Ground-state bootstrap of three planar rotors with chiral coupling

The angles φⱼ have period 2π, and nⱼ = −i ∂/∂φⱼ has no cut-off. H = n₁² + n₂² + 2n₃² + V, with
  V = sin(φ₁ − φ₂) − 4 cos 2φ₂ + sin(φ₂ − φ₃) − 6 cos 2φ₃.
Bound the ground energy E₀ on both sides.

Bounds are rounded outwards (lower ones down, upper ones up). Gaps and growth factors come from the printed numbers.

The ground state is invariant under (φ₁, φ₂, φ₃) → (−φ₁, −φ₂ + π, −φ₃) and (φ₁, φ₂, φ₃) → (φ₁ + π, φ₂ + π, φ₃ + π). For an angle θ, write i[H, θ] = 2κm with [θ, m] = i, and V′ = i[m, V]. The stationarity of m sin tθ is the recursion 2κt⟨m cos tθ m⟩ = ⟨V′ sin tθ⟩ − ½κt³⟨cos tθ⟩. For instance, at t = 1:
  θ = φ₁ − φ₂: κ = 2, m = 0.5n₁ − 0.5n₂, V′ = cos(φ₁ − φ₂) − 4 sin 2φ₂ − 0.5 cos(φ₂ − φ₃)
    ⟨m cos θ m⟩ = (8⟨cos(φ₁ + φ₂)⟩ − ⟨sin(φ₁ − φ₃)⟩ − 4⟨cos(φ₁ − φ₂)⟩ + 2⟨sin(2φ₁ − 2φ₂)⟩ − ⟨sin(φ₁ − 2φ₂ + φ₃)⟩ − 8⟨cos(φ₁ − 3φ₂)⟩)/16
  θ = 2φ₂: κ = 4, m = 0.5n₂, V′ = −0.5 cos(φ₁ − φ₂) + 4 sin 2φ₂ + 0.5 cos(φ₂ − φ₃)
    ⟨m cos θ m⟩ = (8 − ⟨sin(φ₁ + φ₂)⟩ − 8⟨cos 2φ₂⟩ + ⟨sin(φ₂ + φ₃)⟩ + ⟨sin(φ₁ − 3φ₂)⟩ − 8⟨cos 4φ₂⟩ + ⟨sin(3φ₂ − φ₃)⟩)/32
  θ = φ₂ − φ₃: κ = 3, m = (n₂ − 2n₃)/3, V′ = (−cos(φ₁ − φ₂) + 8 sin 2φ₂ + 3 cos(φ₂ − φ₃) − 24 sin 2φ₃)/3
    ⟨m cos θ m⟩ = (−⟨sin(φ₁ − φ₃)⟩ + 32⟨cos(φ₂ + φ₃)⟩ − 9⟨cos(φ₂ − φ₃)⟩ + ⟨sin(φ₁ − 2φ₂ + φ₃)⟩ − 8⟨cos(3φ₂ − φ₃)⟩ + 3⟨sin(2φ₂ − 2φ₃)⟩ − 24⟨cos(φ₂ − 3φ₃)⟩)/36

For a real periodic F, H is the local energy ε = (H exp F)/exp F plus a positive form in the operators ∂ⱼ − ∂ⱼF. Take
  F = −0.25 sin(φ₁ − φ₂) + 0.54 cos 2φ₂ − 0.14 sin(φ₂ − φ₃) + 0.48 cos 2φ₃
  ∂₁F = −0.25 cos(φ₁ − φ₂)
  ∂₂F = 0.25 cos(φ₁ − φ₂) − 1.08 sin 2φ₂ − 0.14 cos(φ₂ − φ₃)
  ∂₃F = 0.14 cos(φ₂ − φ₃) − 0.96 sin 2φ₃
  ε = −1.5967 + 0.27 sin(φ₁ + φ₂) + 0.035 cos(φ₁ − φ₃) + 0.5 sin(φ₁ − φ₂) − 1.84 cos 2φ₂ + 0.1176 sin(φ₂ + φ₃) + 0.58 sin(φ₂ − φ₃) − 2.16 cos 2φ₃ − 0.0625 cos(2φ₁ − 2φ₂) + 0.035 cos(φ₁ − 2φ₂ + φ₃) − 0.27 sin(φ₁ − 3φ₂) + 0.5832 cos 4φ₂ − 0.1512 sin(3φ₂ − φ₃) − 0.0294 cos(2φ₂ − 2φ₃) − 0.2688 sin(φ₂ − 3φ₃) + 0.9216 cos 4φ₃
A sum of squares proves ε ≥ −5.3, so E₀ ≥ −5.3.

At level L, an operator O combines products of up to L of V's exponentials, and of up to L − 1 with one nⱼ. Every state has ⟨O†O⟩ ≥ 0, and the ground state is stationary and has ⟨O†[H, O]⟩ ≥ 0 too. The least and greatest ⟨H⟩ that they allow bound E₀, by exactly checked semidefinite duals. The gap is from the lower bound to the best trial energy, relative to the energy gained from V, −E₀ ≈ 3.76.

L | operators | lower, from ⟨O†O⟩ alone | lower | upper | gap | seconds
1 | 12 | −4.85 | −4.43 | none | 0.18 | 0.09
2 | 64 | −3.88 | −3.775 | −1.35 | 0.0053 | 6

Trial states give E₀ ≤ −3.67 (a product state) and E₀ ≤ −3.755 (all |nⱼ| ≤ 9). With constraints left out at level 2:

restriction | lower | distance from the best trial energy grows by
only multiples of one term's angle | −3.802 | ×2.4
⟨O†[H, O]⟩ ≥ 0 only at level 1, stationarity kept | −3.87 | ×5.8
no product of two exponentials | −3.93 | ×8.8
no new operator uses φ₁ − φ₂ | −3.843 | ×4.4
no new operator uses 2φ₃ | −4.01 | ×13

The constraints bound other means too. The last two columns are uncertified.

mean of | certified at level 2, with ⟨H⟩ ≤ the trial energy | an optimum of ⟨O†O⟩ ≥ 0 at level 1 | product state
sin(φ₁ − φ₂) | [−0.59, −0.46] | −0.60 | −0.52
sin(φ₂ − φ₃) | [−0.169, −0.077] | −0.13 | −0.058
cos 2φ₂ | [0.593, 0.649] | 0.65 | 0.65
cos 2φ₃ | [0.507, 0.563] | 0.60 | 0.53
n₁² | [0.14, 0.26] | 0.16 | 0.21
n₁n₂ | [−0.081, −0.025] | −0.029 | 0 within 10⁻⁴
n₃² | [0.61, 0.78] | 0.58 | 0.67

Second-order perturbation theory gives −4.667, which is provably too low. The harmonic approximation min V + ½Σω, with min V ≈ −11.052 and ω ≈ 1.37, 5.84, 9.80, gives −2.547, which is provably too high.